Weighted clusters for the spin-1/2 Heisenberg model on a six-coordinated tetragonal net, J = (0.3, 1, 0.6)

Spins 1/2 sit on an infinite six-coordinated tetragonal net. Its 3D cell has eight sites (A1 to A8), and A4(−1,0,0) is A4 shifted by (−1,0,0) cells. Each cell's 24 bonds form three symmetry classes:
class 1, J₁ = 0.3: A1–A4(−1,0,0), A1–A8(0,1,0), A2–A3, A2–A5, A3–A7, A4–A6(0,1,0), A5–A7, A6–A8(1,0,0) (making squares)
class 2, J₂ = 1: A1–A2, A1–A2(0,0,1), A3–A4, A3–A4(0,0,−1), A5–A8, A5–A8(0,0,−1), A6–A7, A6–A7(0,0,1) (making chains)
class 3, J₃ = 0.6: A1–A5, A1–A5(0,1,1), A2–A4, A2–A4(−1,0,−1), A3–A6, A3–A6(0,1,−1), A7–A8, A7–A8(1,0,−1) (making chains)
H = Σ J Sᵢ·Sⱼ counts each bond once, with ħ = 1. Bound the ground-state energy per site, e.

Bounds are rounded outwards (lower ones down, upper ones up). Unless stated otherwise, gaps and percentages come from the printed numbers.

Let c₁, c₂, c₃ be the means of ⟨S·S⟩ over each class. Then e = 0.3 c₁ + c₂ + 0.6 c₃. Adding angular momenta shows 2c₂ ≥ −1 on a two-arm star (A1, A2, A2(0,0,1)), 2c₂ + 2c₃ ≥ −3/2 on a four-arm star (A1, A2, A5, A2(0,0,1), A5(0,1,1)) and c₁ + c₂ + c₃ ≥ −3/4 on a triangle (A1, A2, A5). Multiplying by 0.2, 0.15 and 0.3 and summing gives e ≥ −0.6500.

Any state bounds e from above. These repeat a unit along the given cell vectors, perhaps with commuting or disjoint gates on top, so that interval arithmetic can evaluate them on the infinite lattice.
optimized unit | repeated by | e ≤
eight unentangled spins | (1,0,0) (0,1,0) (0,0,1) | −0.325 + 10⁻⁶
eight spins with 24 commuting gates exp(−iθSᶻSᶻ), one a bond, in local axes | (1,0,0) (0,1,0) (0,0,1) | −0.4677
one 16-site cluster | (1,0,0) (0,1,0) (0,0,2) | −0.4452
one 16-site cluster joined by two 4-site, two 3-site and one 2-site gate | (1,0,0) (0,1,1) (0,1,−1) | −0.4803

For Anderson's cluster bound, spread one cell's total couplings, 2.4 for c₁, 8 for c₂ and 4.8 for c₃, over the matching terms in a cluster, to make an operator W. Averaged over its symmetry copies, ⟨W⟩ = 8e in the ground state, so e ≥ λ/8 for its lowest eigenvalue λ. The weights can be tuned, and other terms added with weights that cancel over equivalent places, since neither changes that average. These are six of 48 clusters tried with tuned weights, each the best trade-off of bound and simplicity in its size range, except V, picked as a weaker contrast:
I, A1 with four of its six neighbours: A1, A4(−1,0,0), A2(0,0,1), A2, A5
II, A1 with its six neighbours and one further site: A1, A4(−1,0,0), A2(0,0,1), A8(0,1,0), A5(0,1,1), A2, A5, A5(0,0,1)
III, A1 with its six neighbours and four further sites: A1, A4(−1,0,0), A2(0,0,1), A8(0,1,0), A5(0,1,1), A2, A5, A6(−1,1,0), A5(0,0,1), A8, A1(0,0,1)
IV, A1 with its six neighbours and five further sites: A1, A4(−1,0,0), A2(0,0,1), A8(0,1,0), A5(0,1,1), A2, A5, A6(−1,1,0), A5(0,0,1), A8, A1(0,0,1), A8(0,1,1)
V, a class-1 square with four of its twelve neighbours and four further sites: A1, A4(−1,0,0), A6(−1,1,0), A8(0,1,0), A2(0,0,1), A3(−1,0,1), A5(0,1,1), A7(−1,1,1), A1(0,0,1), A4(−1,0,1), A8(0,1,1), A6(−1,1,1)
VI, A1 with its six neighbours and seven further sites: A1, A4(−1,0,0), A2(0,0,1), A8(0,1,0), A5(0,1,1), A2, A5, A6(−1,1,0), A3(−1,0,1), A5(0,0,1), A8, A1(0,0,1), A8(0,1,1), A7(0,1,1)

The table has certified lower bounds on e, with the number of free weights in brackets. The gap is from a row's best bound to the best trial state's energy, relative to that energy's magnitude, 0.4803.
cluster | sites | bonds by class | equal weights | tuned weights | added pair terms | added four-site terms | gap | seconds
I | 5 | 2+2+2 | −0.6582 | −0.5949 (3) | none free | none free | 24% | <0.1
II | 8 | 4+3+3 | −0.7168 | −0.5523 (7) | −0.5507 (10) | −0.5506 (13) | 15% | 0.2
III | 11 | 6+6+4 | −0.6816 | −0.5468 (13) | −0.5389 (27) | not run | 12% | 1
IV | 12 | 7+7+4 | −0.6706 | −0.5444 (15) | −0.5374 (35) | not run | 12% | 2
V | 12 | 8+8+4 | −0.6032 | −0.5753 (2) | −0.5741 (3) | −0.5736 (5) | 19% | 0.5
VI | 14 | 8+8+6 | −0.6597 | −0.5441 (19) | −0.5356 (54) | not run | 12% | 20
On VI, tuned weights close 64% of the gap from −0.6597 and added pair terms 4.7%. The 11 sites of III beat the 12 of V by 0.0347.

Number the sites of IV from 1 to 12. Each row's terms share its weight evenly.
for | terms | equal weight | mean in a ground state of that W | tuned weight
c₁ | 1–2 | 12/35 | 0.163 | 0.53
c₁ | 1–4 | 12/35 | 0.093 | 0.47
c₁ | 2–8 | 12/35 | −0.167 | −0.01
c₁ | 3–9 | 12/35 | 0.144 | 0.08
c₁ | 4–8 | 12/35 | −0.585 | 0
c₁ | 6–7 | 12/35 | 0.169 | 1.19
c₁ | 11–12 | 12/35 | 0.016 | 0.14
c₂ | 1–3 | 8/7 | −0.210 | 3.51
c₂ | 1–6 | 8/7 | −0.592 | 2.8
c₂ | 3–11 | 8/7 | −0.236 | 0.82
c₂ | 4–5 | 8/7 | −0.369 | 0.45
c₂ | 5–12 | 8/7 | −0.564 | 0.37
c₂ | 7–10 | 8/7 | −0.602 | 0.02
c₂ | 9–10 | 8/7 | −0.315 | 0.03
c₃ | 1–5 | 1.2 | −0.194 | 1.96
c₃ | 1–7 | 1.2 | −0.247 | 2.19
c₃ | 2–3 | 1.2 | −0.622 | 0.53
c₃ | 9–11 | 1.2 | −0.609 | 0.12
Equal weights let c₂ be −0.602 on 7–10 but −0.210 on the equivalent 1–3. Tuning gives these two terms the weights 0.020 and 3.5, and both means become −0.443 in a mixture of the tuned W's lowest states. For total Sᶻ = 0, 1, 2, 3, 4, W's lowest levels are −4.3557, −4.3557, −4.3384, −4.2946, −3.9674, and no other sector goes below the least of them. With these rounded weights, interval Cholesky factorization proves W ≥ −4.3558, so e ≥ −0.5445. The table's −0.5444 comes from a separate certificate, with the weights tuned to seven decimals.

That optimum still tells apart operators that the lattice makes equivalent. Added terms equalize the sets (a), (b) and (c) in turn, each the best of up to four tried, using four of the 20 further free weights.
set | added terms | mean just before its turn | weight
(a) | S·S on 1–9 | −0.081 | 0.549
(a) | S·S on 2–6 | −0.210 | −0.211
(a) | S·S on 5–11 | −0.185 | −0.338
(b) | S·S on 2–7 | −0.343 | −0.033
(b) | S·S on 2–9 | −0.182 | 0.033
(c) | S·S on 2–5 | −0.186 | −0.04
(c) | S·S on 3–8 | −0.041 | 0.04
The 18 earlier weights are now 0.203, 0.383, 0.008, 0.669, 0.005, 1.144, −0.012, 3.672, 2.981, 0.82, 0.285, 0.189, 0.033, 0.02, 1.89, 2.123, 0.569, 0.218. With this rounding, W ≥ −4.3207, so e ≥ −0.5401, a gain of 0.0044. With unrounded weights, the three steps bring 85%, 7% and 8% of the gain. The table's −0.5374 comes from a separate certificate, with all 35 free weights tuned to seven decimals.

The best lower bound is the table's entry for VI with added pair terms, whose certificate isn't printed. So −0.5356 ≤ e ≤ −0.4803, which is 0.1553 to 0.2106 below the unentangled state's −0.325. Diagonalizing 16 sites with periods (1,0,0) (0,1,0) (0,0,2) gives an uncertified −0.5270.
uncertified mean | optimum of cluster VI | best trial state | difference × coefficient in e
c₁ | 0.1041 | 0.1483 | 0.0133
c₂ | −0.4390 | −0.3960 | 0.0430
c₃ | −0.2130 | −0.2148 | −0.0011
The last column adds up to 0.0552, which differs from cluster VI's gap of 0.0553 owing to rounding.

Retuning cluster IV, without added terms, at other values of J₁ gives these bounds, beside its uncertified means:
J₁ | e ≥ | c₁ | c₂ | c₃
−0.3 | −0.6626 | 0.22 | −0.40 | −0.33
−0.1 | −0.6192 | 0.21 | −0.41 | −0.31
0.1 | −0.5785 | 0.19 | −0.42 | −0.29
0.5 | −0.5311 | −0.01 | −0.44 | −0.14
0.7 | −0.5520 | −0.18 | −0.42 | −0.01
1.1 | −0.6664 | −0.37 | −0.31 | 0.08
Used as a trial state at another J₁, the original ground state has energy e + (c₁)(J₁ − 0.3), which can't be below that row's bound. Since e ≤ −0.4803, J₁ = 0.7 gives c₁ ≥ (−0.5520 + 0.4803)/0.4 ≥ −0.180.